Diamagnetism and the Landau bound combined

A particle in the plane has H = Π² + V, where Π = p − A and ħ = 2m = 1. The field curl A is B = 3r/4 + 8, and V = 2r. Enclose its lowest energy E₀ over all angular momenta.

Bounds are rounded outwards (lower ones down, upper ones up). Gaps and percentages come from the rounded numbers as printed.

As [Π₁, Π₂] = iB, Π² − B is a square. By the diamagnetic inequality also Π² ≥ div W − W² for any radial field W, with div W = W′ + W/r. Mixing them in shares θ and 1 − θ gives H ≥ U = V + θB + (1 − θ)(div W − W²).

θ = 1 has U = 11r/4 + 8, and so E₀ ≥ 8.

θ = 0 with W = 1 has
  U = 2r + (1/r − 1) = 2r − 1 + 1/r
  r(U − 9/5) = 2r² − 14r/5 + 1 = 2(r − 7/10)² + 1/50 ≥ 0
so E₀ ≥ 9/5 = 1.8.

θ = 9/10 with W = 2 has
  U = 2r + (9/10)(3r/4 + 8) + (1/10)(2/r − 4) = 107r/40 + 34/5 + 1/(5r)
  r(U − 33/4) = 107r²/40 − 29r/20 + 1/5 = (107/40)(r − 29/107)² + 3/856 ≥ 0
so E₀ ≥ 33/4 = 8.25.

Upper bound. Take A azimuthal, of size r²/4 + 4r. Radial states see the potential r⁴/16 + 2r³ + 16r² + 2r. The state ψ = e^(−a²r²/2) has ⟨rⁿ⁺²⟩/⟨rⁿ⟩ = (n + 2)/(2a²) and ⟨r⟩ = √π/(2a), and kinetic energy a². So ⟨H⟩ = a² + 1/(8a⁴) + 3√π/(2a³) + 16/a² + √π/a, which has a minimum near a = 2.11, and a = 13/6 gives E₀ ≤ 169/36 + 162/28561 + 324√π/2197 + 576/169 + 6√π/13 < 9.188.

So 8.250 ≤ E₀ ≤ 9.188, a gap of 11% of ⟨Π²⟩ (8.34). Numerically (uncertified) E₀ ≈ 9.1752. On the same scale the lower bounds 8.000, 1.800 and 8.250 miss it by 14%, 88% and 11%, and the upper by 0.15%.